Local energies for Rydberg atoms with blockade on a triangle with three tails

The bonds ⟨ij⟩ are 1–2, 1–3, 1–4, 2–3, 2–5, 3–6. Each atom is 0 or 1 (excited, at energy δ), and bonded atoms are never both excited. Each allowed flip has amplitude −g. Enclose the lowest eigenvalue E₀ for
  (a) g = 1; δ = −3
  (b) g = 1; δ = −6 on sites 1, 2, 3 and 0 elsewhere

Bounds are rounded outwards (lower ones down, upper ones up). Percentages come from the rounded numbers as printed.

(a) No off-diagonal element is positive, so by Perron–Frobenius some ground state is nonnegative and has every symmetry. Up to the site permutations (1 2 3)(4 5 6) and (1 2)(4 5), the amplitudes (with their weights) are ψ₁ on 000000 (1), ψ₂ on 100000 (3), ψ₃ on 000100 (3), ψ₄ on 100010 (6), ψ₅ on 000110 (3), ψ₆ on 100011 (3), ψ₇ on 000111 (1). The weight w counts the configurations that share an amplitude. H is symmetric for the squared norm Σ wψ², and ⟨H⟩ = Σ wψ(Hψ)/Σ wψ². On the amplitudes, H acts as
  (Hψ)₁ = −3ψ₂ − 3ψ₃
  (Hψ)₂ = −ψ₁ − 3ψ₂ − 2ψ₄
  (Hψ)₃ = −ψ₁ − 3ψ₃ − 2ψ₄ − 2ψ₅
  (Hψ)₄ = −ψ₂ − ψ₃ − 6ψ₄ − ψ₆
  (Hψ)₅ = −2ψ₃ − 6ψ₅ − ψ₆ − ψ₇
  (Hψ)₆ = −2ψ₄ − ψ₅ − 9ψ₆
  (Hψ)₇ = −3ψ₅ − 9ψ₇
The row sums are −6, −6, −8, −9, −10, −12, −12, so E₀ ≥ −12 (Gershgorin).

For any positive ψ, the lowest level is a weighted average of the entry-by-entry ratios Hψ/ψ, as the overlap of ψ with that nonnegative ground state shows. So the least ratio is a lower bound (Barta), while ⟨H⟩ is an upper bound. ψ = (1, 1, 2, 2, 3, 4, 6) gives Hψ = (−9, −8, −17, −19, −32, −43, −63), with ratios of about −9, −8, −8.5, −9.5, −10.67, −10.75, −10.5. The least gives E₀ ≥ −43/4 = −10.75, and ⟨H⟩ = (−9 − 24 − 102 − 228 − 288 − 516 − 378)/(1 + 3 + 12 + 24 + 27 + 48 + 36) = −1545/151 ≤ −10.2317.

ψ = (1, 1, 2, 2, 4, 6, 8) gives Hψ = (−9, −8, −19, −21, −42, −62, −84), with ratios of about −9, −8, −9.5, −10.5, −10.5, −10.33, −10.5. The least gives E₀ ≥ −21/2 = −10.5, and ⟨H⟩ = (−9 − 24 − 114 − 252 − 504 − 1116 − 672)/(1 + 3 + 12 + 24 + 48 + 108 + 64) = −10.35.

ψ = (6, 5, 13, 14, 31, 43, 67) gives Hψ = (−54, −49, −135, −145, −322, −446, −696), with ratios of about −9, −9.8, −10.38, −10.36, −10.39, −10.37, −10.39. The least gives E₀ ≥ −696/67 ≥ −10.3881, and ⟨H⟩ = (−324 − 735 − 5265 − 12180 − 29946 − 57534 − 46632)/(36 + 75 + 507 + 1176 + 2883 + 5547 + 4489) ≤ −10.3728.

Hence −10.3881 ≤ E₀ ≤ −10.3728, a gap of 1.1% of the trial energy's depth below the best unsymmetrized configuration (at −9). Numerically (uncertified) E₀ ≈ −10.3739, so the lower bound has 93% of the slack.

(b) Now
  (Hψ)₁ = −3ψ₂ − 3ψ₃
  (Hψ)₂ = −ψ₁ − 6ψ₂ − 2ψ₄
  (Hψ)₃ = −ψ₁ − 2ψ₄ − 2ψ₅
  (Hψ)₄ = −ψ₂ − ψ₃ − 6ψ₄ − ψ₆
  (Hψ)₅ = −2ψ₃ − ψ₆ − ψ₇
  (Hψ)₆ = −2ψ₄ − ψ₅ − 6ψ₆
  (Hψ)₇ = −3ψ₅
The row sums are −6, −9, −5, −9, −4, −9, −3, so E₀ ≥ −9.

ψ = (3, 5, 2, 5, 2, 5, 1) gives Hψ = (−21, −43, −17, −42, −10, −42, −6), with ratios −7, −8.6, −8.5, −8.4, −5, −8.4, −6. The least gives E₀ ≥ −43/5 = −8.6, and ⟨H⟩ = (−63 − 645 − 102 − 1260 − 60 − 630 − 6)/(9 + 75 + 12 + 150 + 12 + 75 + 1) = −1383/167 ≤ −8.2814.

ψ = (8, 15, 5, 14, 3, 13, 2) gives Hψ = (−60, −126, −42, −117, −25, −109, −9), with ratios of about −7.5, −8.4, −8.4, −8.36, −8.33, −8.38, −4.5. The least gives E₀ ≥ −42/5 = −8.4, and ⟨H⟩ = (−480 − 5670 − 630 − 9828 − 225 − 4251 − 18)/(64 + 675 + 75 + 1176 + 27 + 507 + 4) ≤ −8.3473.

ψ = (32, 66, 22, 62, 13, 58, 5) gives Hψ = (−264, −552, −182, −518, −107, −485, −39), with ratios of about −8.25, −8.36, −8.27, −8.35, −8.23, −8.36, −7.8. The least gives E₀ ≥ −92/11 ≥ −8.3637, and ⟨H⟩ = (−8448 − 109296 − 12012 − 192696 − 4173 − 84390 − 195)/(1024 + 13068 + 1452 + 23064 + 507 + 10092 + 25) ≤ −8.3524.

Hence −8.3637 ≤ E₀ ≤ −8.3524, a gap of 0.48% of the trial energy's depth below the best unsymmetrized configuration (at −6). Numerically E₀ ≈ −8.3526, so the lower bound has 98% of the slack.